Certified correlations of the spin-½ Heisenberg chain of linked pentagons

Each cell n ∈ ℤ has spins aₙ, bₙ, cₙ, dₙ and fₙ of length ½ (ħ = 1), and

H = Σₙ [aₙ·bₙ + bₙ·dₙ + dₙ·fₙ + aₙ·cₙ + cₙ·fₙ − 0.5 fₙ·aₙ₊₁].

Bound the mean of O = bₙ·cₙ, averaged over n, in every ground state, and then other correlations.

Bounds are rounded outwards (lower ones down, upper ones up). Widths come from the printed bounds.

The spectrum of O runs from −0.75 to 0.25. A matrix-product state of bond dimension χ = 48 has energy at most U = −1.9429 per cell. A ground state of H is a trial state for H + tΣₙO, so if that operator's energy is at least L(t), then t⟨O⟩ ≥ L(t) − U.

For t = 0.5, that operator is the sum of the translates of

K = a₁·b₁ + b₁·d₁ + d₁·f₁ + a₁·c₁ + c₁·f₁ − 0.5 f₁·a₂ + 0.5 b₁·c₁.

The sectors of K begin at −1.983 for total spin 0, −1.9973 for 1, −0.703 for 2 and 1.25 for 3. So ⟨O⟩ ≥ (−1.998 + 1.9429)/0.5 ≥ −0.111.

For t = −2, take

K = a₁·b₁ + b₁·d₁ + d₁·f₁ + a₁·c₁ + c₁·f₁ − 0.5 f₁·a₂ − 2 b₁·c₁.

The sectors of K begin at −2.394 for total spin 0, −2.356 for 1, −1.179 for 2 and 0.625 for 3. So ⟨O⟩ ≤ (−2.394 + 1.9429)/(−2) ≤ 0.226.

Averaged over translations, any state's density matrix on the consecutive sites a₁, b₁, c₁, d₁, f₁, a₂, b₂, c₂, d₂, f₂, a₃ (written a₁…a₃) has equal marginals on its first and last six spins. Minimizing the energy over all such matrices, at round values of t picked with hindsight from the optimization below, gives:

t | L(t) | ⟨O⟩
−1 | −2.125 | ≤ 0.183
−0.5 | −2.026 | ≤ 0.167
−0.2 | −1.9774 | ≤ 0.173
0.1 | −1.9518 | ≥ −0.089
0.2 | −1.9515 | ≥ −0.043
0.5 | −1.987 | ≥ −0.089

With t optimized for each side, and shown rounded, the interval closes as follows. Each row rests on separate certificates, which are not printed. Widths are fractions of the operator's spectral range.

best cluster tried of each length, by L(0) | L(0) | best t (lower, upper) | ⟨O⟩ | width | time
a₁…a₂ | −1.994 | 0.33, −1.54 | −0.096 to 0.225 | 32% | 0.6 s
f₁…a₃ | −1.975 | 0.271, −0.97 | −0.093 to 0.214 | 31% | 0.08 s
d₁…a₃ | −1.970 | 0.289, −0.57 | −0.091 to 0.182 | 27% | 0.1 s
c₁…a₃ | −1.966 | 0.31, −0.50 | −0.068 to 0.175 | 24% | 0.2 s
b₁…a₃ | −1.965 | 0.30, −0.50 | −0.053 to 0.174 | 23% | 0.5 s
a₁…a₃ | −1.957 | 0.234, −0.357 | −0.042 to 0.162 | 20% | 2 s

Without any U, a₁…a₃ allows −0.75 to 0.25; with U = −1.136 (χ = 1), −0.709 to 0.25; with U = −1.834 (χ = 2), −0.285 to 0.247; with U = −1.93 (χ = 4), −0.089 to 0.190; with U = −1.9373 (χ = 8), −0.064 to 0.176.

The same method bounds other means. The last two columns, from the density matrix that gives L(0) and from the trial state, are uncertified.

operator | spectral range | proved on a₁…a₃ | width | at L(0) | trial state
aₙ·bₙ | 1 | −0.543 to −0.158 | 39% | −0.357 | −0.295
bₙ·dₙ | 1 | −0.618 to −0.249 | 37% | −0.407 | −0.481
aₙ·cₙ | 1 | −0.599 to −0.110 | 49% | −0.375 | −0.393
fₙ·aₙ₊₁ | 1 | 0.149 to 0.219 | 7.0% | 0.189 | 0.168
bₙ·cₙ | 1 | −0.042 to 0.162 | 20% | 0.068 | 0.043
dₙ·aₙ₊₁ | 1 | −0.303 to −0.060 | 24% | −0.199 | −0.140
aₙ·dₙ | 1 | −0.035 to 0.176 | 21% | 0.084 | 0.091
cₙ·aₙ₊₁ | 1 | −0.315 to −0.016 | 30% | −0.191 | −0.145
dₙ·bₙ₊₁ | 1 | −0.104 to 0.215 | 32% | 0.093 | 0.055

The signs of ⟨bₙ·cₙ⟩, ⟨aₙ·dₙ⟩ and ⟨dₙ·bₙ₊₁⟩ stay open.